Boundary terms in a cluster bound for the site-dependent Hubbard model on the simple cubic lattice at n = 1

Spin-½ electrons move on an infinite three-dimensional lattice with sites A and B in each cell. Each cell's bonds, with the far end's cell offset in brackets, are A–B, B–A(1,0,0), B–A(0,1,0), B–A(0,0,1), B–A(0,1,1), A–B(1,−1,−1). Each site has six bonds.

  H = −Σ_bonds t T_ij + Σ_sites (U/2) q_i²,

with T_ij = Σ_σ (c†_iσ c_jσ + h.c.) and q_i = n_i − 1. Here t = 1; U = 0 on A; U = 4 on B. There is n = 1 electron per site, and e is the ground-state energy per site.

Take the cluster A011 B011 A012 B100 B101 A111, with sites numbered 1 to 6 in that order. Sites are named by position, so B100 is site B of cell (1,0,0). Which equalities between the means of equivalent operators raise its lower bound on e most, starting from equal weights?

Bounds are rounded outwards (lower ones down, upper ones up). Gaps and percentages come from the printed numbers.

Averaging a ground state over the lattice's symmetries keeps its energy and gives equivalent terms equal means. So if a cluster operator h has the same total coefficient, for each type of term, as one cell of H, then 2e = ⟨h⟩, which is at least the lowest level λ of h over all sectors of particle number and Sᶻ. Particle–hole symmetry makes a chemical potential unnecessary. A cluster's means refer to the lowest state of h, or to a mixture if there are several. The cluster has the bonds 12 14 23 26 35 46 56. Equal weights give
  h = −(6/7)(T_12 + T_14 + T_23 + T_26 + T_35 + T_46 + T_56) + (2/3)(q_2² + q_4² + q_5²),
and e ≥ −2.8251. The largest sector has 400 states. Some of the means that should agree are (uncertified)
  T_12 1.388, T_14 0.993, T_26 0.021, T_46 1.387.

Upper bounds come from trial states. Uncorrelated sites, filled at random so as to minimize just the on-site terms, have energy 0. A Hartree–Fock state in a doubled cell (local spins up to 0.10, hardly any net spin) gives e ≤ −1.5025. Separate rods holding 2/3 of the bonds, in matrix-product states of bond dimension 50, give e ≤ −1.1593. A gap is the distance from a lower bound to −1.5025, relative to the energy 1.5025 gained over the uncorrelated sites.

If operators F and G are equivalent in the lattice, a multiple of F − G may be added to h, and the best one forces ⟨F⟩ = ⟨G⟩. Below, operators are averaged over the permutations generated by (1 3)(4 5). We write S_i for the spin at i, X_ij = Σ_σ (c†_iσ c_jσ + h.c.)(n_i,−σ − ½), Y_ij = Σ_σ (c†_iσ c_jσ + h.c.)(n_i,−σ − n_j,−σ)², S_ij = ½ c†_i σ c_j + h.c. (σ being the Pauli matrices) and R_kij = c†_k↑ c†_k↓ (c_i↓ c_j↑ + c_j↓ c_i↑) + h.c. For the five types of operator whose means disagree most, among simple ones on up to three orbitals, imposing just the most violated relation gives
  T_12 − T_26, with mean 1.367: e ≥ −2.6197;
  Y_12 − Y_26, with mean 1.028: e ≥ −2.6461;
  q_1² T_23 − q_1² T_26, with mean 0.667: e ≥ −2.6470;
  q_2² T_46 − q_4² T_26, with mean 0.591: e ≥ −2.6624;
  R_645 − R_624, with mean 0.459: e ≥ −2.7180.
Each step below makes such trials and keeps the best, reoptimizing all coefficients. An arrow is a translation, and ~ another symmetry.
step | F | G | their sites | ⟨F⟩, ⟨G⟩ before | both after | lower bound | its rise as a share of the starting gap
1 | T_12 | T_26 | A011 B011 ~ B011 A111 | 1.388, 0.021 | 0.860 | −2.6197 | 16%
2 | Y_14 | Y_12 | A011 B100 ~ A011 B011 | 0.968, 0.676 | 0.694 | −2.5987 | 1.6%
3 | X_24 | X_45 | B011 B100 ~ B100 B101 | 0.117, −0.048 | 0.021 | −2.5652 | 2.5%
4 | q_2² T_46 | q_4² T_12 | B011 B100 A111 ~ B100 A011 B011 | 0.428, 0.322 | 0.380 | −2.5563 | 0.7%
5 | T_14 | T_26 | A011 B100 ~ B011 A111 | 1.017, 0.947 | 0.969 | −2.5520 | 0.3%
6 | S_1·S_24 | S_6·S_45 | A011 B011 B100 ~ A111 B100 B101 | −0.109, −0.226 | −0.178 | −2.5517 | 0.02%
7 | R_645 | R_124 | A111 B100 B101 ~ A011 B011 B100 | 0.347, 0.176 | 0.257 | −2.5513 | 0.03%

At step 3 the largest mismatch, 0.201 between S_2·S_16 and S_2·S_13, would have gained 0.0051, against 0.0335 for the one kept. Steps 2, 3, 4, 6 and 7 bring in operators that h did not contain. Rounded to three decimals, the final certificate adds to h
  0.425(T_12 − T_26) + 0.003(Y_14 − Y_12) + 0.518(X_24 − X_45) + 0.364(q_2² T_46 − q_4² T_12) + 0.217(T_14 − T_26) + 0.018(S_1·S_24 − S_6·S_45) + 0.007(R_645 − R_124).
With 0, 1, 2, … electrons the lowest levels are about 2.00, −0.67, −3.09, −4.31, −5.099, −5.103, −5.103, −5.103, −5.099, −4.31, −3.09, −0.67, 2.00. The proved minimum gives e ≥ −5.1027/2 ≥ −2.5514. A separate certificate, not shown, has less rounded coefficients, and its own minimum over all particle numbers gives −2.5513.

Optimizing the weights of H's terms imposes 4 relations and gives −2.5896. Whole families, with P_ij = c†_i↑ c†_i↓ c_j↓ c_j↑ + h.c., add to that:
family | more relations | lower bound | share of that gap closed
+ X_ij | 4 | −2.5486 | 3.8%
+ q_k² T_ij | 12 | −2.5491 | 3.7%
+ S_k·S_ij | 8 | −2.5550 | 3.2%
+ q_k² S_i·S_j | 20 | −2.5592 | 2.8%
+ R_kij | 8 | −2.5619 | 2.5%
+ q_k T_ij | 8 | −2.5681 | 2.0%
+ Y_ij | 3 | −2.5848 | 0.4%
+ q_i² q_j² | 5 | −2.5848 | 0.4%
+ P_ij | 5 | −2.5879 | 0.2%
+ S_i·S_j | 5 | −2.5882 | 0.1%
+ q_i q_j | 5 | −2.5884 | 0.1%
+ q_i² | 1 | −2.5888 | 0.1%
+ the families on up to two orbitals together | 28 | −2.5454 | 4.1%
+ the families on up to three orbitals together | 84 | −2.5449 | 4.1%
The first eight families' largest mismatches at the optimized weights are X_16 0.116 against X_13 −0.097; q_1² T_34 −0.345 against q_6² T_15 −0.471; S_4·S_36 0.366 against S_4·S_13 0.072; q_1² S_3·S_5 −0.055 against q_1² S_5·S_6 −0.085; R_425 0.060 against R_245 −0.065; q_4 T_25 0.060 against q_2 T_45 −0.065; Y_14 0.789 against Y_12 0.722; q_2² q_6² 0.211 against q_1² q_2² 0.180.
The last row took 2 s from a warm start, and the seven chosen relations reach 98% of its gain over their starting point.

The gap 1.0424 of the best bound splits among the terms of H by the difference of their uncertified means:
term | coefficient per site | mean in the bound | in the best trial state | part of the gap
q_i² on B | 1 | 0.4112 | 0.4794 | 0.068
T_ij | −3 | 0.9853 | 0.6606 | 0.974

Result: −2.5449 ≤ e ≤ −1.5025, a gap of 69%. The lower bound comes from adding the families on up to three orbitals together, by a separate certificate that is not shown.